Weighted clusters for the spin-1/2 ring-exchange model on the rhombus-decorated Union Jack lattice, J = (1, 1, 1), K = 0.1

Spins 1/2 sit on the infinite Union Jack lattice with every bond replaced by two paths of two bonds. Its 2D cell has 14 sites (A, B, C1 to C4, D1 to D8), and C1(−1,0) is C1 shifted by (−1,0) cells. Each cell's 24 bonds form three symmetry classes:
class 1, J₁ = 1: A–C1, A–C1(−1,0), A–C2, A–C2(0,1), A–C3, A–C3(0,−1), A–C4, A–C4(1,0) (making a connected net)
class 2, J₂ = 1: A–D1, A–D2(−1,0), A–D3(−1,0), A–D4(−1,−1), A–D5(0,−1), A–D6(0,−1), A–D7, A–D8 (making eight-arm stars)
class 3, J₃ = 1: B–D1, B–D2, B–D3, B–D4, B–D5, B–D6, B–D7, B–D8(1,1) (making eight-arm stars)
H = Σ J Sᵢ·Sⱼ + K Σ R counts each bond once, with K = 0.1 and ħ = 1. Each cell has a term R on the rings A–C1–A(1,0)–C4(1,0) and A–C2(0,1)–A(0,1)–C3. It is the cyclic permutation of the four spins plus its inverse. Bound the ground-state energy per site, e.

Bounds are rounded outwards (lower ones down, upper ones up). Unless stated otherwise, gaps and percentages come from the printed numbers.

Let c₁, c₂, c₃ be the means of ⟨S·S⟩ over each class and r that of ⟨R⟩ over the rings. Then e = (4/7)c₁ + (4/7)c₂ + (4/7)c₃ + (1/70)r. One bond has S·S = −3/4, 1/4 at total spin 0, 1, with levels −0.75, 0.25. R lies between −2 and 2. Term by term, e ≥ −(12/7) × 0.75 − (1/7) × 0.2 > −1.3143.

Any state bounds e from above. These repeat a unit along the given cell vectors, perhaps with commuting or disjoint gates on top, so that interval arithmetic can evaluate them on the infinite lattice.
optimized unit | repeated by | e ≤
14 unentangled spins | (1,0) (0,1) | −0.4285
one 14-site cluster | (1,0) (0,1) | −0.4738
one 16-site, one 8-site and four 1-site clusters joined by four 4-site gates | (1,1) (1,−1) | −0.4833

For Anderson's cluster bound, spread one cell's total couplings, 8 for c₁, 8 for c₂, 8 for c₃ and 0.2 for r, over the matching terms in a cluster, to make an operator W. Averaged over its symmetry copies, ⟨W⟩ = 14e in the ground state, so e ≥ λ/14 for its lowest eigenvalue λ. The weights can be tuned, and other terms added with weights that cancel over equivalent places, since neither changes that average. These are five of 38 clusters tried with tuned weights, each the best trade-off of bound and simplicity in its size range, except IV, picked as a weaker contrast:
I, a hexagon with three of its 31 neighbours: A, C1, A(1,0), D2, B, D1, C4(1,0), D3, D7
II, a hexagon with five of its 31 neighbours: A, C1, A(1,0), D2, B, D7, D3, C4(1,0), D1, D5(0,−1), C3
III, a square with eight of its 20 neighbours and one further site: A, D1, B, D7, C1, C2(0,1), C3, C4(1,0), D2(−1,0), D2, D3, A(1,0), D5(0,−1)
IV, a hexagon with seven of its 31 neighbours: A, C1, A(1,0), D2, B, D1, C4(1,0), D3, D7, D4(0,−1), D6(0,−1), D5(0,−1), D8(1,0)
V, a square with nine of its 20 neighbours and one further site: A, D1, B, D7, C1, C2(0,1), C3, C4(1,0), D2(−1,0), D2, D3, A(1,0), D3(−1,0), D5(0,−1)

The table has certified lower bounds on e, with the number of free weights in brackets. The gap is from a row's best bound to the best trial state's energy, relative to 0.4869, that state's depth below the infinite-temperature energy 1/280.
cluster | sites | bonds by class | equal weights | tuned weights | added pair terms | added four-site terms | gap | seconds
I | 9 | 4+4+4 | −0.6224 | none free | none free | none free | 29% | <0.1
II | 11 | 5+5+4 | −0.5978 | −0.5867 (11) | −0.5815 (31) | not run | 20% | 0.6
III | 13 | 6+6+4 | −0.5811 | −0.5656 (13) | −0.5602 (49) | not run | 16% | 9
IV | 13 | 4+8+4 | −0.5879 | −0.5877 (1) | −0.5856 (7) | not run | 21% | 0.9
V | 14 | 6+7+4 | −0.5747 | −0.5593 (14) | −0.5539 (61) | not run | 14% | 11
On V, tuned weights close 17% of the gap from −0.5747 and added pair terms 5.9%. The 11 sites of II beat the 13 of IV by 0.0041.

Number the sites of V from 1 to 14. Each row's terms share its weight evenly.
for | terms | equal weight | mean in a ground state of that W | tuned weight
c₁ | 1–5 | 4/3 | −0.280 | 2
c₁ | 1–6 | 4/3 | −0.323 | 1.8
c₁ | 1–7 | 4/3 | −0.323 | 1.8
c₁ | 1–8 | 4/3 | −0.280 | 2
c₁ | 5–12 | 4/3 | −0.368 | 0.2
c₁ | 8–12 | 4/3 | −0.368 | 0.2
c₂ | 1–2 | 8/7 | −0.282 | 1.8
c₂ | 1–4 | 8/7 | −0.282 | 1.8
c₂ | 1–9 | 8/7 | −0.302 | 1.4
c₂ | 1–13 | 8/7 | −0.302 | 1.4
c₂ | 1–14 | 8/7 | −0.302 | 1.4
c₂ | 10–12 | 8/7 | −0.357 | 0.1
c₂ | 11–12 | 8/7 | −0.357 | 0.1
c₃ | 2–3 | 2 | −0.370 | 2.1
c₃ | 3–4 | 2 | −0.370 | 2.1
c₃ | 3–10 | 2 | −0.371 | 1.9
c₃ | 3–11 | 2 | −0.371 | 1.9
r | 1–5–12–8 | 0.2 | 0.011 | 0.2
Equal weights let c₁ be −0.368 on 8–12 but −0.280 on the equivalent 1–8. Tuning gives these two terms the weights 0.20 and 2.0, and both means become −0.315 in a mixture of the tuned W's lowest states. For total Sᶻ = 2, 3, 4, 5, 6, W's lowest levels are −7.8330, −7.8330, −7.8330, −7.5873, −2.6951, and no other sector goes below the least of them. With these rounded weights, interval Cholesky factorization proves W ≥ −7.8330, so e ≥ −0.5595. The table's −0.5593 comes from a separate certificate, with the weights tuned to seven decimals.

That optimum still tells apart operators that the lattice makes equivalent. Added terms equalize the sets (a), (b) and (c) in turn, each the best of up to four tried, using 20 of the 47 further free weights.
set | added terms | mean just before its turn | weight
(a) | S·S on 2–5 | 0.228 | −0.4
(a) | S·S on 2–7 | 0.229 | −0.1
(a) | S·S on 4–6 | 0.229 | −0.1
(a) | S·S on 4–8 | 0.228 | −0.6
(a) | S·S on 5–10 | 0.224 | −0.5
(a) | S·S on 6–13 | 0.250 | 0.7
(a) | S·S on 7–9 | 0.250 | 0.7
(a) | S·S on 8–11 | 0.224 | −0.3
(a) | S·S on 8–14 | 0.247 | 0.6
(b) | S·S on 1–10 | −0.208 | 0.2
(b) | S·S on 1–11 | −0.205 | 0.2
(b) | S·S on 2–12 | −0.268 | −0.2
(b) | S·S on 4–12 | −0.272 | −0.2
(b) | S·S on 12–14 | −0.264 | 0
(c) | S·S on 2–6 | 0.229 | 0
(c) | S·S on 2–8 | 0.229 | −0.3
(c) | S·S on 4–5 | 0.230 | −0.3
(c) | S·S on 4–7 | 0.229 | 0
(c) | S·S on 5–11 | 0.229 | −0.1
(c) | S·S on 5–14 | 0.237 | 0.6
(c) | S·S on 6–9 | 0.241 | 0.1
(c) | S·S on 7–13 | 0.241 | 0.1
(c) | S·S on 8–10 | 0.229 | −0.1
The 18 earlier weights are now 2, 1.8, 1.8, 2, 0.2, 0.2, 1.6, 1.6, 1.5, 1.5, 1.6, 0.1, 0.1, 2.1, 2.1, 1.9, 1.9, 0.2. With this rounding, W ≥ −7.7599, so e ≥ −0.5543, a gain of 0.0052. With unrounded weights, the three steps bring 81%, 14% and 5% of the gain. The table's −0.5539 comes from a separate certificate, with all 61 free weights tuned to seven decimals.

The best lower bound is the table's entry for V with added pair terms, whose certificate isn't printed. So −0.5539 ≤ e ≤ −0.4833, which is 0.0548 to 0.1254 below the unentangled state's −0.4285.
uncertified mean | optimum of cluster V | best trial state | difference × coefficient in e
c₁ | −0.3119 | −0.2781 | 0.0193
c₂ | −0.2833 | −0.2567 | 0.0152
c₃ | −0.3712 | −0.3112 | 0.0343
r | −0.1125 | 0.0004 | 0.0016
The last column adds up to 0.0704, which differs from cluster V's gap of 0.0706 owing to rounding.

Retuning cluster III, without added terms, at other values of K gives these bounds, beside its uncertified means:
K | e ≥ | c₁ | c₂ | c₃ | r
−0.5 | −0.6059 | −0.30 | −0.26 | −0.37 | 1.03
−0.3 | −0.5822 | −0.32 | −0.28 | −0.37 | 0.67
−0.1 | −0.5681 | −0.32 | −0.30 | −0.37 | 0.30
0.3 | −0.5765 | −0.29 | −0.30 | −0.37 | −0.62
0.5 | −0.6020 | −0.25 | −0.27 | −0.37 | −1.30
0.9 | −0.6982 | −0.23 | −0.21 | −0.37 | −1.83
Used as a trial state at another K, the original ground state has energy e + ((1/7)r)(K − 0.1), which can't be below that row's bound. Since e ≤ −0.4833, K = 0.9 gives r ≥ (−0.6982 + 0.4833)/(4/35) ≥ −1.881 and K = −0.5 gives r ≤ (−0.6059 + 0.4833)/(−3/35) ≤ 1.431.